Periodic minorants for the fluxonium potential 0.125φ² + 16 cos φ

A Josephson junction shunted by an inductor, at half a flux quantum, has H = 4n² + V in units of its charging energy, with V = 0.125φ² + 16 cos φ. Here n = −i d/dφ, and φ runs over the whole line. Bound the two lowest levels, E₀ and E₁.

Bounds, including those on π² and E₁ − E₀, are rounded outwards (lower ones down, upper ones up). Gaps come from the printed numbers.

Replacing the cosine by −16 leaves an oscillator of frequency √2, so E₀ ≥ −15.30 and E₁ ≥ −13.88. To do better, take a whole number M, put z = cos(φ/M), and keep the first J of the positive terms in φ² = M²[2(1 − z) + (1/3)(1 − z)² + (4/45)(1 − z)³ + …], for |φ| ≤ πM. Neumann cuts at ±πM only lower the levels, so in each parity the lesser of the inner level and the least V outside is a lower bound. With M = 4, V > 3.6 outside, as π² > 9.8, and J = 1 gives V ≥ 128z⁴ − 128z² − 4z + 20 inside. The inner problem's lowest even and odd states ψ have the sign of a factor G, so μₜ = ∫zᵗGψ dφ are moments of a positive measure (Handy and Bessis). Write (H − E)Gh(z) = GR, with primes for d/dz. Then ∫GRψ dφ = 0 is their recursion.
For E₀, with G = 1 and μ₀ = 1:
  R = (0.25z² − 0.25)h″ + 0.25zh′ + (128z⁴ − 128z² − 4z + 20 − E)h
  128μₜ₊₄ − 128μₜ₊₂ − 4μₜ₊₁ + [0.25(t² + 80) − E]μₜ − 0.25t(t − 1)μₜ₋₂ = 0
  μ₄ = (−20 + E + 4μ₁ + 128μ₂)/128
  μ₅ = (−81μ₁ + 4Eμ₁ + 16μ₂ + 512μ₃)/512
  μ₆ = (−39 + 2E + 8μ₁ + 214μ₂ + 2Eμ₂ + 8μ₃)/256
At E = −10.4,
  h = −z⁸ + 200z⁷ − 300z⁶ − 100z⁵ + 370z⁴ − 230z³ + 77z² − 17.7z + 2.67
  h′ = −8z⁷ + 1400z⁶ − 1800z⁵ − 500z⁴ + 1480z³ − 690z² + 154z − 17.7
  h″ = −56z⁶ + 8400z⁵ − 9000z⁴ − 2000z³ + 4440z² − 1380z + 154
  R = −128z¹² + 25600z¹¹ − 38272z¹⁰ − 38396z⁹ + 84913.6z⁸ − 6910z⁷ − 48910z⁶ + 19929.4z⁵ + 6383.76z⁴ − 5051.9z³ + 1036.84z² − 208.185z + 42.668
R is positive for −1 < z < 1, with minimum 0.11 at z ≈ 0.720. As h > 0 too, the local energy E + R/h exceeds E, and E₀ > −10.4 (Barta).
For E₁, with G = sin(φ/8) and μ₀ = 1:
  R = (0.25z² − 0.25)h″ + (0.5z + 0.25)h′ + (128z⁴ − 128z² − 4z + 20.0625 − E)h
  128μₜ₊₄ − 128μₜ₊₂ − 4μₜ₊₁ + [0.0625(4t² + 4t + 321) − E]μₜ + 0.25tμₜ₋₁ − 0.25t(t − 1)μₜ₋₂ = 0
  μ₄ = (−321 + 16E + 64μ₁ + 2048μ₂)/2048
  μ₅ = (−4 − 329μ₁ + 16Eμ₁ + 64μ₂ + 2048μ₃)/2048
  μ₆ = (−313 + 16E + 56μ₁ + 1703μ₂ + 16Eμ₂ + 64μ₃)/2048
At E = −10,
  h = z⁸ + 5z⁷ − 14z⁶ + 5z⁵ + 10z⁴ − 10.66z³ + 4.552z² − 0.977z + 0.10015
  h′ = 8z⁷ + 35z⁶ − 84z⁵ + 25z⁴ + 40z³ − 31.98z² + 9.104z − 0.977
  h″ = 56z⁶ + 210z⁵ − 420z⁴ + 100z³ + 120z² − 63.96z + 9.104
  R = 128z¹² + 640z¹¹ − 1920z¹⁰ − 4z⁹ + 3100.0625z⁸ − 1726.1675z⁷ − 1290.469z⁶ + 1313.7365z⁵ − 65.3218z⁴ − 260.59825z³ + 96.7663z² − 11.9941625z + 0.490509375
R is positive for −1 < z < 1, with minimum 1.2×10⁻⁴ at z ≈ 0.732. Also h > 0, so E₁ > −10.

The table has the best bounds found for other M and J too, each with an exactly checked h. Diagonalization guides the choice of M, E and the highest moment, and the times leave out the lower orders run first. The gap is from E₀'s lower bound to its best upper bound, which is given below, relative to E₁ − E₀ ≈ 9.98×10⁻⁴.

M | J | highest moment in either parity | E₀ ≥ | E₁ ≥ | gap | seconds
4 | 1 | 24 | −9.420 | −9.419 | 73 | 0.5
4 | 2 | 32 | −9.3547 | −9.3537 | 7.4 | 1
5 | 1 | 32 | −9.394 | −9.393 | 47 | 1
5 | 3 | 40 | −9.34761 | −9.34661 | 0.28 | 2
6 | 4 | 48 | −9.3473399 | −9.3463416 | 0.0071 | 5
7 | 7 | 56 | −9.347332827 | −9.346334637 | 4.4×10⁻⁵ | 10

For M = 5 and J = 3 the potential is (18432z⁵ − 23060z³ + 135z² + 5100z + 545)/72. Moments up to z⁸, z¹², z¹⁶, z²⁰, z²⁴, z³² and z⁴⁰ give E₀ ≥ −12.3, −10.15, −9.54, −9.432, −9.358, −9.34766 and −9.34761.

From above, a Gaussian of variance v, and φ times it, have the energies
  1/v + 0.125v + 16 exp(−0.5v)
  3/v + 0.375v + 16(1 − v) exp(−0.5v)

oscillator states of each parity | v | E₀ ≤ | E₁ ≤
1 | 6 | 1.72 | −1.23
4 | 0.8 | −9.305 | −9.284
12 | 0.6 | −9.34733272 | −9.34633448
45 | 1 | −9.347332783 | −9.346334541

So the best bounds put the transition energy E₁ − E₀ in [0.000998146, 0.000998286].